The saturation field of the spin-(½, ½, 3/2) Heisenberg chain of edge-sharing pentagons

Each cell n ∈ ℤ has spins aₙ, bₙ and cₙ of lengths ½, ½ and 3/2 (ħ = 1), and

H = H₀ − h Sᶻ_total, with H₀ = Σₙ [aₙ·bₙ₊₁ − bₙ·cₙ − cₙ·aₙ₊₁ + 0.5 aₙ·bₙ].

Bracket h_sat, the least h at which the polarized state is a ground state.

Bounds are rounded outwards (lower ones down, upper ones up), but values after ≈ are rounded to the nearest.

The polarized state has ⟨H₀⟩ = 1/4 − 2 × 3/4 + 0.5 × 1/4 = −1.125 per cell. A magnon (one spin lowered by a step) of momentum k costs an eigenvalue of h + T, where the Hermitian matrix T has

T_aa = 0.75, T_bb = 0.75, T_cc = 1, T_ab = 0.25 + 0.5 e^(ik), T_ac = −0.5√3 e^(−ik), T_bc = −0.5√3.

With u = cos k, det(h + T) = h³ + 2.5h² − 0.25uh + 0.25h + 1.5u² + 0.125u − 1.625. This is h²(h + 2.5) at k = 0 and (h + 0.5)(h² + 2h − 0.5) at k = π. Over all k, the largest root in h occurs at k ≈ 0.495π. Below it a magnon lowers the energy, so h_sat ≥ h₁ ≈ 0.67699.

For each spin let ν = s − Sᶻ and β = S⁺/√(2s). Then, summing the quadratic form over sites, H = const + β†(h + T)β + V, with

V = Σₙ [ν(aₙ)ν(bₙ₊₁) − ν(bₙ)ν(cₙ) − ν(cₙ)ν(aₙ₊₁) + 0.5 ν(aₙ)ν(bₙ) + (h + 1) ν(cₙ)(ν(cₙ) − 1)/3].

Magnons attract through ν(bₙ)ν(cₙ) and ν(cₙ)ν(aₙ₊₁), so h₁ might not suffice.

From above, H is the sum of the translates of

K = a₁·b₂ − b₁·c₁ − c₁·a₂ + (1/4) (a₁·b₁ + a₂·b₂) − h[(1/2) (aᶻ₁ + aᶻ₂ + bᶻ₁ + bᶻ₂) + cᶻ₁],

whose polarized state lies below all its states with 1, 2, 3 and 4 magnons beyond h ≈ 2.2625, 0.885, 0.544 and 0.392 respectively (no larger number needs more than the highest of these), so h_sat ≤ 2.263. Adding to K the best terms that cancel between translates gives 0.67700.

So 0.67699 ≤ h_sat ≤ 0.67700, which is within 0.00001 of h₁. The upper bound comes from K with the best terms added, by a separate certificate that is not printed.

With coupling g on aₙ·bₙ, the cluster c₁…c₃ confirms each h₁ as h_sat to 0.00001:

g | h₁ | reached at
0.25 | 0.5815 | k ≈ 0.499π
0.75 | 0.7880 | k ≈ 0.489π
1 | 0.9155 | k ≈ 0.478π
1.5 | 1.2216 | k ≈ 0.442π
2 | 1.5930 | k ≈ 0.381π